One qubit and two modes with tilted and rotating-wave coupling

With Pauli matrices X, Y, Z and untruncated oscillators a and b, in units of a's quantum,
H = a†a + b†b + (X + 0.5Z)(a + a†) + [(X − iY)b† + h.c.].
Bound the ground energy E from below, by sums of squares and by constraints on the ground state's moments.

Bounds are rounded outwards (lower ones down, upper ones up). Gaps and percentages come from the printed numbers, unless stated otherwise.

H is real. A Ritz state with up to 16 quanta gives E ≤ −2.36173, which is S ≈ 2.36 below the uncoupled level at 0. Dropping the squares A†A with A = X + 0.5Z + a and A†A with A = X − iY + b leaves −3.25 − 2Z, so E ≥ −5.2500, a gap of 1.2 S.

Any other squares A†A may be dropped too, if what remains acts on the qubit alone. Letting A combine a, a†, b, b† and qubit operators of the same symmetry gives −3.5684, closing 58% of that gap. Further terms in A, the best pair first, with the runners-up in brackets:
Zb and Zb†: −2.6456, 90% closed (in their place, the pair with Za would reach about −2.9386 and that with Xa −3.3403).
iYa and iYa†: −2.5374, 94% closed (in their place, the pair with Xa would reach about −2.5387 and that with iYb −2.5767).
Za and Za†: −2.4880, 96% closed (in their place, the pair with Xa would reach about −2.5220 and that with Xb −2.5294).

Pruned and rounded, such a certificate is H = R + Σ Qᵢⱼvᵢ†vⱼ, with Q positive semidefinite and given by its lower triangle:
v = (X, iY, Z, a, a†, b, b†, Zb, Zb†),
Q = [1.92; 0.12, 0.21; 0.51, 0, 0.27; 0.78, 0, 0.48, 0.93; 0.22, 0, 0.02, 0, 0.07; 0.48, 0.05, 0, −0.07, 0.06, 0.33; 0.33, 0.05, 0, −0.06, 0.07, 0.15, 0.13; −0.51, 0.13, −0.1, −0.08, −0.12, −0.12, −0.12, 0.38; 0.49, 0.06, 0.1, 0.12, 0.08, 0.12, 0.12, −0.15, 0.16].
Expanding reproduces H's terms with oscillators, for example:
Xa: 0.78 + 0.22 = 1
Za: 0.48 + 0.02 = 0.5
Xb: 0.48 + 0.33 + 0.13 + 0.06 = 1
iYb: 0.51 + 0.49 − 0.05 + 0.05 = 1
a†a: 0.93 + 0.07 = 1
b†b: 0.33 + 0.13 + 0.38 + 0.16 = 1
b: −0.1 + 0.1 = 0
ab: −0.06 + 0.06 = 0
b†a: −0.07 + 0.07 = 0
b²: 0.15 − 0.15 = 0
What remains is R = −2.76, so E ≥ −2.76. This short version closes 86% of the first gap.

Allowing every A that is linear in the oscillators is the same as minimizing ⟨H⟩ over moments of degree 2 with all ⟨A†A⟩ ≥ 0, and gives −2.4820. An eigenstate also has ⟨[H, O]⟩ = 0, which that optimum violates. Of the most violated cases, these four gain most, with shares from unrounded bounds:
[H, Xa] = −1 + 0.5iY − Xa + i(Ya² + Ya†a) + 2(Zab − Zb†a) has the mean 0.38. Imposed alone, it closes 31% of what is left.
[H, Xb] = −1 − Z − Xb + i(Yab + Ya†b) + 2(Zb² − Zb†b) has the mean 0.37. Imposed alone, it closes 14% of what is left.
[H, iYa] = 0.5X − Z − iYa + Xa² + Xa†a − 2(Za² + Za†a + Zab + Zb†a) has the mean −0.43. Imposed alone, it closes 3.2% of what is left.
[H, Za] = −0.5 − iY − Za − 2i(Ya² + Ya†a + Yab + Yb†a) − 2(Xab − Xb†a) has the mean 0.17. Imposed alone, it closes 2.9% of what is left.
A ground state has ⟨O†[H, O]⟩ ≥ 0 as well, since O cannot lower its energy. The cases that limit the fourth moments are
O = a²: ⟨2Xa†²a + Za†²a + 2a†²a²⟩ ≤ 0.
O = ab: ⟨Xa†b†a + Xa†b†b − iYa†b†a + 0.5Za†b†b + 2a†b†ab⟩ ≤ 0.
O = b²: ⟨2Xb†²b − 2iYb†²b + 2b†²b²⟩ ≤ 0.

In the table O runs over the products whose commutator fits the degree, and ⟨Oᵢ†[H, Oⱼ]⟩ is a positive matrix.
constraints | moments | lower bound | gap/S | time
degree 2: squares | 32 | −2.4820 | 0.051 | 20 ms
and [H, O] | 32 | −2.3845 | 0.0096 | 20 ms
and O†[H, O] | 32 | −2.3837 | 0.0093 | 30 ms
degree 4: squares alone | 145 | −2.4820 | 0.051 | 0.1 s
and O†[H, O] for O = a², ab, b² | 145 | −2.3868 | 0.011 | 70 ms
and [H, O] | 145 | −2.3645 | 0.0012 | 90 ms
and O†[H, O] | 145 | −2.36186 | 5.5e-5 | 0.2 s
Squares of degree 4 alone gain nothing, as their quartic terms cannot cancel. The solver's residuals are bounded with the ground state's ‖aᵏψ‖ ≤ 1.5ᵏ and ‖bᵏψ‖ ≤ 2ᵏ, which follow from taking those powers for O. Maximizing ⟨H⟩ under the last row's constraints gives E ≤ −2.285 with no trial state.

With ⟨H⟩ held below the Ritz bound, the sixth row encloses these moments of the equal mixture of ground states:
moment | first row's optimum (uncertified) | proved
⟨Xa⟩ | −0.918 | [−0.92, −0.86]
⟨Za⟩ | −0.282 | [−0.33, −0.29]
⟨Xb⟩ | −0.859 | [−0.84, −0.79]
⟨iYb⟩ | −0.231 | [−0.22, −0.19]
⟨a²⟩ | 1.059 | [1.01, 1.08]
⟨a†a⟩ | 0.961 | [0.94, 1.05]
⟨b†b⟩ | 0.854 | [0.73, 0.83]